Ground state of 4 logarithmic charges on the interval (−2, 3) beside 3 fixed charges

4 classical unit charges move on the interval (−2, 3), with the pair energy −ln|x − x′|. Each also has the energy U(x) = −3 ln|x + 2| − 2 ln|x| − 5 ln|x − 3|, from a charge 3 fixed at −2, a charge 2 fixed at 0 and a charge 5 fixed at 3. Find the lowest energy E₀, and how many charges lie on each side of 0.

Bounds, including the cost of any other n, are rounded outwards (lower ones down, upper ones up). Gaps come from the printed bounds.

With the order fixed, and the number n of charges left of 0, every term is convex, so the energy lies above its tangent plane and a stationary point is that sector's minimum. Following Stieltjes, let y = Π(x − x_i). The force on x_i from the other mobile charges is y″/(2y′), and must equal U′ = −3/(x + 2) − 2/x − 5/(x − 3). So (x³ − x² − 6x)y″ + (20x² − 2x − 24)y′ vanishes at all 4 zeros of y, and is a multiple of y. The leading power fixes the factor as 92x + λ, with λ still free.

Moving 92xy to the left leaves a tridiagonal eigenvalue problem for λ:
1 ↦ −92x
x ↦ −72x² − 2x − 24
x² ↦ −50x³ − 6x² − 60x
x³ ↦ −26x⁴ − 12x³ − 108x²
x⁴ ↦ −20x⁴ − 168x³
The leading minors of λ minus this matrix, by the three-term recursion, are
λ
λ² + 2λ − 2208
λ³ + 8λ² − 6516λ − 13248
λ⁴ + 20λ³ − 11820λ² − 102240λ + 11764224
λ⁵ + 40λ⁴ − 15788λ³ − 373584λ² + 38181312λ + 293151744

The last has 5 real roots. Each gives a y with a different n, as isolating its zeros in interval arithmetic shows, so every sector is covered. Σx and E use the unrounded zeros.
λ | Σx | zeros | n | E, at least
−124.202 | −4.008 | −1.583, −1.214, −0.807, −0.403 | 4 | −22.1589
−63.15 | −1.66 | −1.511, −1.075, −0.589, 1.515 | 3 | −27.2596
−7.318 | 0.488 | −1.414, −0.871, 1.02, 1.752 | 2 | −29.056545
47.779 | 2.607 | −1.251, 0.674, 1.281, 1.903 | 1 | −27.7673
106.891 | 4.88 | 0.452, 0.937, 1.47, 2.021 | 0 | −23.2071
Each sector attains its E, so −29.056545 ≤ E₀ ≤ −29.056544, with n = 2. Any other n costs at least 1.2 more. For n = 2, y ≈ x⁴ − 0.4878x³ − 3.314x² + 0.6709x + 2.200.

Cluster bounds, for comparison. Averaging over all subsets of m charges, E is 12/(m(m − 1)) times the mean energy of a subset in the weaker field tU, with t = (m − 1)/3. The same equation gives a subset's minimum. The last column is the gap per pair, relative to the unit coupling.
m | t | best positions | minimum | factor | lower bound | gap
2 | 1/3 | −1.232, 1.488 | −5.48356 | 6 | −32.902 | 64%
3 | 2/3 | −1.247, 0.878, 1.776 | −14.84556 | 2 | −29.692 | 11%